Density-matrix bounds for H₂GeSe along its umbrella motion at Ge, (8e, 8o)

The model geometry is planar C2v, with these bond lengths in Å: Ge–Se 2.15; each Ge–H 1.54. Angle: H1–Ge–H2 111°. The three bonds of Ge make equal angles θ with a plane through it, and are tilted rigidly, at fixed azimuths, to θ = 0°, 10°, 15°, 20°, 25°, 30° and 40°. At each point H is the Coulomb Hamiltonian of 8 electrons in the 8 natural orbitals of a ¹A′ CASSCF/cc-pVDZ solution, with 30 inner orbitals (21 a′, 9 a″) kept full. This finite model is defined by its integrals in double precision, and its lower bounds say nothing about the continuum.

Orbitals at 10° (Cs labels; main atomic weights):
1 (a′): σ(Ge–Se, Ge–H); Ge 4s 50%, H 1s 32%
2 (a′): σ(Ge–Se); Se 4p 51%, Ge 4p 32%
3 (a″): σ(Ge–H); H 1s 60%, Ge 4p 37%
4 (a′): π(Ge–Se); Se 4p 63%, Ge 4p 31%
5 (a′): π*(Ge–Se); Ge 4p 52%, Se 4p 35%
6 (a′): σ*(Ge–Se, Ge–H); Ge 4s 35%, H 1s 29%, Se 4p 19%
7 (a′): σ*(Ge–Se); Ge 4p 50%, H 1s 18%, non-valence 10%
8 (a″): σ*(Ge–H); Ge 4p 52%, H 1s 38%

E(θ) is H's lowest singlet eigenvalue, in millihartree (mEh) from −4476.302 hartree. The correlation energy will mean its depth below the restricted Hartree–Fock solution of H that is reached from Φ, the closed-shell determinant of these orbitals with most weight in that state. How do the lower bounds hold up along this path, and do MP2 or coupled cluster fall below them?

Energy bounds are rounded outwards (lower ones down, upper ones up), and MP2, CCSD and CCSD(T) energies towards E. The bounds' gaps, and the percentages that follow, come from the printed numbers.

⟨H⟩ is linear in the one- and two-electron density matrices (the moments), so its minimum under conditions that every state obeys is a lower bound, here certified in interval arithmetic. The minimizing moments are called the optimum. With annihilators a, occupations n = a†a and their total N, ⟨B†B⟩ ≥ 0 for any linear combination B of monomials aa (D), a†a† (Q) or a†a (G). For aaa (T1) or a†aa (T2), the three-electron terms cancel in ⟨B†B + BB†⟩ ≥ 0. The moments are spin-invariant, and obey the sum rules ⟨X(N − 8)⟩ = ⟨XS_z⟩ = 0 for X = 1 or a†a.

Full CI gives the trial state Ψ (¹A′), which is numerically exact, so the gaps below are the lower bounds' own slack.
θ | natural occupations | weight of Φ | correlation energy | E ≤
0° | 1.98 1.97 1.97 1.93 0.07 0.04 0.02 0.02 | 0.92 | 70.2 | −79.377
10° | 1.98 1.97 1.97 1.91 0.09 0.04 0.02 0.02 | 0.92 | 72.8 | −73.325
15° | 1.98 1.97 1.97 1.89 0.12 0.03 0.02 0.02 | 0.91 | 75.8 | −65.840
20° | 1.98 1.97 1.97 1.87 0.14 0.03 0.02 0.02 | 0.90 | 79.9 | −55.445
25° | 1.99 1.97 1.96 1.84 0.17 0.03 0.02 0.02 | 0.88 | 84.6 | −42.067
30° | 1.99 1.97 1.96 1.81 0.20 0.03 0.03 0.02 | 0.87 | 89.5 | −25.432
40° | 1.98 1.96 1.95 1.80 0.22 0.04 0.03 0.02 | 0.85 | 95.9 | 19.599

Lower bounds, with each gap as a share of the correlation energy:
θ | DQ | DQG | DQG+T1 | DQG+T1+T2
0° | −230.2 (215%) | −91.14 (17%) | −82.78 (4.8%) | −79.652 (0.39%)
10° | −225.6 (209%) | −85.74 (17%) | −76.89 (4.9%) | −73.597 (0.37%)
15° | −220.1 (204%) | −78.87 (17%) | −69.63 (5.0%) | −66.114 (0.36%)
20° | −212.8 (197%) | −69.07 (17%) | −59.51 (5.1%) | −55.729 (0.36%)
25° | −204.2 (192%) | −56.16 (17%) | −46.42 (5.1%) | −42.370 (0.36%)
30° | −195.6 (190%) | −39.89 (16%) | −30.09 (5.2%) | −25.767 (0.37%)
40° | −194 (223%) | 3.84 (16%) | 14.16 (5.7%) | 19.145 (0.47%)
mean seconds | 0.2 | 0.3 | 0.6 | 4.5

Next is the DQG optimum, uncertified. An eigenvalue is the least value of a condition's mean square over B with coefficients of norm 1 (– if above −10⁻⁵).
θ | DQG gap | largest difference from Ψ's occupations | T1 eigenvalue | T2 eigenvalue | gap closed by T1
0° | 11.763 | 0.011 | −0.0086 | −0.015 | 71%
10° | 12.415 | 0.014 | −0.0092 | −0.014 | 71%
15° | 13.03 | 0.016 | −0.0097 | −0.014 | 71%
20° | 13.625 | 0.018 | −0.010 | −0.015 | 70%
25° | 14.093 | 0.019 | −0.010 | −0.015 | 69%
30° | 14.458 | 0.020 | −0.011 | −0.015 | 68%
40° | 15.759 | 0.022 | −0.012 | −0.018 | 65%

At 10°, Ψ has the leading weights |22220000⟩ 0.918, |22202000⟩ 0.034, |21211100⟩ 0.0068 (digits are occupations of that point's natural orbitals, in order). The DQG optimum violates T1, for example on orbitals 1 [σ(Ge–Se, Ge–H)], 4 [π(Ge–Se)], 5 [π*(Ge–Se)] and 7 [σ*(Ge–Se)]. Take B₁ = a₇↑a₅↑a₁↑ and B₂ = a₇↑a₅↑a₄↑ (braces are anticommutators).
rounded mean of | Ψ | DQG
{B₁†, B₁} = n₁↑n₅↑n₇↑ + (1−n₁↑)(1−n₅↑)(1−n₇↑) = 1 − n₁↑ − n₅↑ − n₇↑ + n₁↑n₅↑ + n₁↑n₇↑ + n₅↑n₇↑ | 0.0068 | 0.0021
{B₂†, B₂} = n₄↑n₅↑n₇↑ + (1−n₄↑)(1−n₅↑)(1−n₇↑) | 0.0013 | 0.0008
{B₁†, B₂} = [n₅↑n₇↑ − (1−n₅↑)(1−n₇↑)]a†₁↑a₄↑ = −(1 − n₅↑ − n₇↑)a†₁↑a₄↑ | −0.0015 | −0.0045
In the last column the cross term's size exceeds the Cauchy–Schwarz limit √(0.0021×0.0008) = 0.0013. For B = B₁ + B₂, ⟨B†B + BB†⟩ = 0.0021 + 0.0008 − 2×0.0045 = −0.0061, against 0.0051 in Ψ. Alone, this 2×2 block gives E ≥ −85.53, closing 1.7% of the gap.

That optimum also violates T2, for example on orbitals 1 [σ(Ge–Se, Ge–H)], 4 [π(Ge–Se)], 5 [π*(Ge–Se)] and 6 [σ*(Ge–Se, Ge–H)]. Take B₁ = a†₆↓a₄↑a₁↑, B₂ = a†₁↓a₅↑a₄↑ and B₃ = a†₁↓a₅↑a₁↑.
rounded mean of | Ψ | DQG
{B₁†, B₁} = n₁↑n₄↑(1−n₆↓) + (1−n₁↑)(1−n₄↑)n₆↓ = n₆↓ + n₁↑n₄↑ − n₁↑n₆↓ − n₄↑n₆↓ | 0.9354 | 0.9377
{B₂†, B₂} = (1−n₁↓)n₄↑n₅↑ + n₁↓(1−n₄↑)(1−n₅↑) | 0.0024 | 0.0025
{B₃†, B₃} = n₁↑(1−n₁↓)n₅↑ + (1−n₁↑)n₁↓(1−n₅↑) | 0.0056 | 0.0017
{B₁†, B₂} = [n₄↑ + (1−n₄↑)]a†₁↑a†₁↓a₆↓a₅↑ = a†₁↑a†₁↓a₆↓a₅↑ | −0.0031 | −0.0334
{B₁†, B₃} = [n₁↑ + (1−n₁↑)]a†₁↓a†₄↑a₆↓a₅↑ = a†₁↓a†₄↑a₆↓a₅↑ | −0.0205 | −0.0205
{B₂†, B₃} = [(1−n₁↓)n₅↑ − n₁↓(1−n₅↑)]a†₄↑a₁↑ = −(n₁↓ − n₅↑)a†₄↑a₁↑ | −0.0010 | −0.0025
For B = B₁ + 11B₂ + 11B₃, the last column gives ⟨B†B + BB†⟩ = 0.9377 + 121×0.0025 + 121×0.0017 − 22×0.0334 − 22×0.0205 − 242×0.0025 = −0.3449, against 1.1422 in Ψ. Alone, this 3×3 block gives E ≥ −85.66, closing 0.6% of the gap.

At 40°, where the DQG gap is largest in mEh, Ψ has the leading weights |22220000⟩ 0.852, |22202000⟩ 0.088, |21121100⟩ 0.0060. The DQG optimum violates T1, for example on orbitals 4 [π(Ge–Se)], 5 [π*(Ge–Se)] and 7 [σ*(Ge–Se, Ge–H)]. For B = a₇↑a₅↑a₄↑, {B†, B} = n₄↑n₅↑n₇↑ + (1−n₄↑)(1−n₅↑)(1−n₇↑) = 1 − n₄↑ − n₅↑ − n₇↑ + n₄↑n₅↑ + n₄↑n₇↑ + n₅↑n₇↑ has the mean 0.001 in Ψ, but −0.003 in that optimum. Alone, this inequality gives E ≥ 3.92, closing 0.5% of the gap.

That optimum also violates T2, for example on orbitals 2 [σ(Ge–Se, Ge–H)], 4 [π(Ge–Se)], 5 [π*(Ge–Se)] and 7 [σ*(Ge–Se, Ge–H)]. Take B₁ = a†₂↓a₇↑a₄↑ and B₂ = a†₇↓a₇↑a₅↑.
rounded mean of | Ψ | DQG
{B₁†, B₁} = (1−n₂↓)n₄↑n₇↑ + n₂↓(1−n₄↑)(1−n₇↑) = n₂↓ − n₂↓n₄↑ − n₂↓n₇↑ + n₄↑n₇↑ | 0.0969 | 0.0980
{B₂†, B₂} = n₅↑n₇↑(1−n₇↓) + (1−n₅↑)(1−n₇↑)n₇↓ | 0.0068 | 0.0008
{B₁†, B₂} = [n₇↑ + (1−n₇↑)]a†₄↑a†₇↓a₅↑a₂↓ = a†₄↑a†₇↓a₅↑a₂↓ | 0.0118 | 0.0162
In the last column the cross term's size exceeds the Cauchy–Schwarz limit √(0.0980×0.0008) = 0.0089. For B = B₁ − 5B₂, ⟨B†B + BB†⟩ = 0.0980 + 25×0.0008 − 10×0.0162 = −0.0440, against 0.1489 in Ψ. Alone, this 2×2 block gives E ≥ 3.87, closing 0.2% of the gap.

MP2, CCSD (iterated from the CISD amplitudes) and CCSD(T) are floating-point values for the same H, on the restricted Hartree–Fock solution that Φ relaxes to.
θ | HOMO–LUMO gap (hartree) | MP2 | CCSD | CCSD(T)
0° | 0.42 | −57.9 | −78.32 | −78.99
10° | 0.39 | −50.6 | −72.21 | −72.93
15° | 0.37 | −41.6 | −64.65 | −65.42
20° | 0.35 | −29.3 | −54.15 | −54.99
25° | 0.34 | −13.8 | −40.63 | −41.56
30° | 0.32 | 4.8 | −23.81 | −24.84
40° | 0.32 | 51.5 | 21.9 | 20.42
All the values shown lie above the upper bounds, and so above E.

One point's lower bound and another's upper bound enclose E(40°) − E(0°), which the trial energies put at 98.976.
conditions | at least | at most | width over that
DQG | 3.84 − (−79.377) = 83.217 | 19.599 − (−91.14) = 110.739 | 28%
DQG+T1 | 14.16 − (−79.377) = 93.537 | 19.599 − (−82.78) = 102.379 | 8.9%
DQG+T1+T2 | 19.145 − (−79.377) = 98.522 | 19.599 − (−79.652) = 99.251 | 0.74%
DQG+T1 proves that 0° is the lowest of these points in this orbital space, whereas DQG cannot rule out 10°.